The saturation field of the spin-(2, ½) Ising–Heisenberg bond-alternating chain with single-ion anisotropy

Each cell n ∈ ℤ has spins aₙ and bₙ of lengths 2 and ½ (ħ = 1), and

H = H₀ − h Sᶻ_total, with H₀ = Σₙ [aᶻₙbᶻₙ + 0.25 bₙ·aₙ₊₁ − 0.5 (aᶻₙ)²].

Bracket h_sat, the least h at which the polarized state is a ground state.

Upper bounds are rounded up.

The polarized state has ⟨H₀⟩ = 1 + 0.25 × 1 − 0.5 × 4 = −0.75 per cell. A magnon (one spin lowered by a step) of momentum k costs an eigenvalue of h + T, where the Hermitian matrix T has

T_aa = 0.875, T_bb = −2.5, T_ab = 0.25 e^(−ik).

At every k, det(h + T) = h² − 1.625h − 2.25. The largest root in h is the same at every k (a flat band). Below it a magnon lowers the energy, so h_sat ≥ h₁ = (13 + √745)/16 ≈ 2.518418.

For each spin let ν = s − Sᶻ and β = S⁺/√(2s). Then, summing the quadratic form over sites, H = const + β†(h + T)β + V, with

V = Σₙ [ν(aₙ)ν(bₙ) + 0.25 ν(bₙ)ν(aₙ₊₁) + (h − 1.125) ν(aₙ)(ν(aₙ) − 1)/4].

Every part is nonnegative at h₁, so h_sat = h₁ exactly.

For comparison, H is the sum of the translates of

K = aᶻ₁bᶻ₁ + (1/4) b₁·a₂ − (1/4) [(aᶻ₁)² + (aᶻ₂)²] − h[(1/2) (aᶻ₁ + aᶻ₂) + bᶻ₁],

whose polarized state lies below all its states with 1, 2, 3 and 4 magnons beyond h ≈ 2.53304, 1.117, 0.659 and 1.000 respectively (no larger number needs more than the highest of these), so h_sat ≤ 2.534. Adding to K the best terms that cancel between translates gives 2.51842.

With coupling g on (aᶻₙ)², the cluster a₁…a₃ confirms each h₁ as h_sat to 0.00001:

g | h₁ | reached at
−0.25 | (19 + √457)/16 ≈ 2.5236 | every k
−0.75 | (7 + √1105)/16 ≈ 2.5151 | every k
−1 | (1 + √1537)/16 ≈ 2.5128 | every k
−1.5 | (−11 + √2617)/16 ≈ 2.5098 | every k
−2 | (−23 + √3985)/16 ≈ 2.5079 | every k